Order of two Bloch levels at X in an orthorhombic lattice with space group Pbam

A particle in the infinite continuum has H = −∇² + V, with

V = −C₁ − 1.5 C₂ + 0.8 C₃
C₁ = cos z
C₂ = cos x cos y cos 2z
C₃ = sin 2x sin y

The coordinates are the phases bᵢ·r of the cell's reciprocal basis, so ∇² = ∂x² + 1.5∂y² + 0.5∂z², with energies in units of ħ²b₁²/2m. Reciprocal vectors G = (h, j, l) have integer entries, and |G|² = h² + 1.5j² + 0.5l².

At Bloch vector k = (1/2, 0, 0), sector A is even under (x, y, z) → (x, y, −z), and odd under (−x + π, y + π, z). Sector B is even under (−x, −y, z), and odd under (x, y, −z). Bound their lowest levels, E_A and E_B, and Δ = E_B − E_A.

Bounds are rounded outwards (lower ones down, upper ones up), and each term in a sum's upper bound is rounded up. Percentages and bounds on Δ come from the printed numbers.

Term by term V ≥ −(1×1 + 1.5×1 + 0.8×1) = −3.3, and subdividing the cell proves V ≥ v = −2.51.

Sector A has symmetrized waves of kinetic energy 0.25, 0.75, 1.75, …, of which ten are needed.

function | kinetic energy t | mean square
f₁ = cos(x/2) − sin(x/2) | 0.25 | 1
f₂ = cos(x/2) cos z − sin(x/2) cos z | 0.75 | 1/2
f₃ = cos(3x/2 + y) − sin(3x/2 − y) | 3.75 | 1
f₄ = sin(3x/2 + y) − cos(3x/2 − y) | 3.75 | 1
f₅ = cos(x/2 + y) cos 2z + sin(x/2 − y) cos 2z | 3.75 | 1/2
f₆ = sin(x/2 + y) cos 2z + cos(x/2 − y) cos 2z | 3.75 | 1/2
f₇ = cos(3x/2 + y) cos 2z − sin(3x/2 − y) cos 2z | 5.75 | 1/2
f₈ = sin(3x/2 + y) cos 2z − cos(3x/2 − y) cos 2z | 5.75 | 1/2
f₉ = cos(5x/2 + y) + sin(5x/2 − y) | 7.75 | 1
f₁₀ = sin(5x/2 + y) + cos(5x/2 − y) | 7.75 | 1

C₁f₁ = f₂
C₂f₁ = (1/4) f₅ + (1/4) f₆ + (1/4) f₇ − (1/4) f₈
C₃f₁ = −(1/4) f₃ − (1/4) f₄ − (1/4) f₉ + (1/4) f₁₀
Vf₁ = −f₂ − 0.2 f₃ − 0.2 f₄ − 0.375 f₅ − 0.375 f₆ − 0.375 f₇ + 0.375 f₈ − 0.2 f₉ + 0.2 f₁₀

So f₁ has energy θ = 0.25, and squared couplings (after normalization) w₂ = 1²/2 = 0.5, w₃ = 0.2² = 0.04, w₄ = 0.2² = 0.04, w₅ = 0.375²/2 = 0.0703125, w₆ = 0.375²/2 = 0.0703125, w₇ = 0.375²/2 = 0.0703125, w₈ = 0.375²/2 = 0.0703125, w₉ = 0.2² = 0.04 and w₁₀ = 0.2² = 0.04. Orthogonal to f₁, H ≥ t + v ≥ 0.75 − 2.51 = −1.76. By the Schur complement, any E below −1.76 with Σ w/(t + v − E) ≤ θ − E is a lower bound. At E = −2 the sum is 0.5/0.24 + 0.220625/3.24 + 0.140625/5.24 + 0.08/7.24 ≤ 2.084 + 0.069 + 0.027 + 0.012 = 2.192, and θ − E = 2.25, so E_A ≥ −2. Temple's inequality gives nothing from f₁, since −1.76, the bound on the sector's second level, doesn't exceed θ. V averages 0 in f₂, so f₁ + u f₂ has energy (0.25 − u + 0.375 u²)/(1 + 0.5 u²), and u = 1 gives E_A ≤ −0.25.

Sector B starts at t = 0.75, 2.25, 2.25, …, of which twelve are needed.

function | t | mean square
g₁ = cos(x/2) sin z | 0.75 | 1/4
g₂ = cos(x/2 + y) sin z | 2.25 | 1/4
g₃ = cos(x/2) sin 2z | 2.25 | 1/4
g₄ = cos(x/2 − y) sin z | 2.25 | 1/4
g₅ = cos(3x/2 + y) sin z | 4.25 | 1/4
g₆ = cos(3x/2 − y) sin z | 4.25 | 1/4
g₇ = cos(x/2 + y) sin 3z | 6.25 | 1/4
g₈ = cos(x/2 − y) sin 3z | 6.25 | 1/4
g₉ = cos(5x/2 + y) sin z | 8.25 | 1/4
g₁₀ = cos(5x/2 − y) sin z | 8.25 | 1/4
g₁₁ = cos(3x/2 + y) sin 3z | 8.25 | 1/4
g₁₂ = cos(3x/2 − y) sin 3z | 8.25 | 1/4

C₁g₁ = (1/2) g₃
C₂g₁ = −(1/8) g₂ − (1/8) g₄ − (1/8) g₅ − (1/8) g₆ + (1/8) g₇ + (1/8) g₈ + (1/8) g₁₁ + (1/8) g₁₂
C₃g₁ = −(1/4) g₅ + (1/4) g₆ − (1/4) g₉ + (1/4) g₁₀
Vg₁ = 0.1875 g₂ − 0.5 g₃ + 0.1875 g₄ − 0.0125 g₅ + 0.3875 g₆ − 0.1875 g₇ − 0.1875 g₈ − 0.2 g₉ + 0.2 g₁₀ − 0.1875 g₁₁ − 0.1875 g₁₂

Here θ = 0.75, and w₂ = 0.1875² = 9/256, w₃ = 0.5² = 0.25, w₄ = 0.1875² = 9/256, w₅ = 0.0125² = 1/6400, w₆ = 0.3875² = 961/6400, w₇ = 0.1875² = 9/256, w₈ = 0.1875² = 9/256, w₉ = 0.2² = 0.04, w₁₀ = 0.2² = 0.04, w₁₁ = 0.1875² = 9/256 and w₁₂ = 0.1875² = 9/256. E must stay below 2.25 − 2.51 = −0.26. At E = −0.54 the sum is 0.3203125/0.28 + 0.1503125/2.28 + 0.0703125/4.28 + 0.1503125/6.28 ≤ 1.144 + 0.066 + 0.017 + 0.024 = 1.251, and θ − E = 1.29, so E_B ≥ −0.54. Temple fails, as −0.26 ≤ θ. V averages 0 in g₃, so g₁ + u g₃ has energy (0.75 − u + 2.25 u²)/(1 + u²), and u = 0.3 gives E_B ≤ 0.60.

So far −0.29 ≤ Δ ≤ 2.6, which leaves the order open. Now let P project on a sector's n functions of least kinetic energy, listed above or not. Ritz's upper bound ignores the rest. Schur's lower bound keeps the couplings to them, but lowers V to −2.51 among them. Aronszajn's lowers W = V + 2.51 ≥ 0 to WP(PWP)⁻¹PW, and also bounds the second level, which Temple's inequality needs.

sector | n | Ritz (upper) | Schur | Aronszajn | Temple | (upper − best lower)/splitting | time
A | 1 | 0.25 | −2.00 | −1.81 | no bound | 234% | 5 ms
A | 4 | −0.24 | −0.82 | −0.63 | no bound | 44% | 5 ms
A | 9 | −0.29 | −0.48 | −0.46 | −0.75 | 19% | 5 ms
A | 24 | −0.380 | −0.402 | −0.401 | −0.487 | 2.4% | 7 ms
A | 54 | −0.39586 | −0.39645 | −0.39643 | −0.40160 | 0.065% | 14 ms
A | 130 | −0.396357 | −0.396371 | −0.396371 | −0.396588 | 0.0016% | 48 ms
B | 1 | 0.75 | −0.54 | −0.42 | no bound | 133% | 4 ms
B | 4 | 0.57 | 0.15 | 0.22 | no bound | 40% | 4 ms
B | 10 | 0.522 | 0.464 | 0.467 | 0.313 | 6.2% | 4 ms
B | 27 | 0.4892 | 0.4840 | 0.4842 | 0.4613 | 0.57% | 6 ms
B | 61 | 0.48550 | 0.48533 | 0.48533 | 0.48371 | 0.019% | 14 ms
B | 135 | 0.4853585 | 0.4853546 | 0.4853546 | 0.4852911 | 0.00044% | 47 ms

Hence 0.8817116 ≤ Δ ≤ 0.8817295, and A is lower. Among all the levels at this k (uncertified), E_A is shared by bands 1 and 2 and E_B is shared by bands 3 and 4.

First-order perturbation theory gives Δ = 0.5. Second order gives 0.25 − 0.5/0.5 − 0.220625/3.5 − 0.140625/5.5 − 0.08/7.5 ≈ −0.849 for A, which is provably too low, by about 51% of |Δ|. For B it gives 0.75 − 0.3203125/1.5 − 0.1503125/3.5 − 0.0703125/5.5 − 0.1503125/7.5 ≈ 0.461, which is provably too low, by about 2.8% of |Δ|.

Against E_B ≈ 0.4854, at n = 10 the Ritz value, 0.5216, is 0.0362 too high and the Schur bound, 0.4642, is 0.0212 too low. The omitted part of the state has mean kinetic energy 7.2 and mean potential −0.3 (uncertified), where the bound assumes −2.51. Giving every omitted function the least of their kinetic energies, 4.75, makes the Schur bound 0.3880, which multiplies its error by 4.6. Using the floor −3.3 instead makes the Schur bound 0.4471, which multiplies its error by 1.8.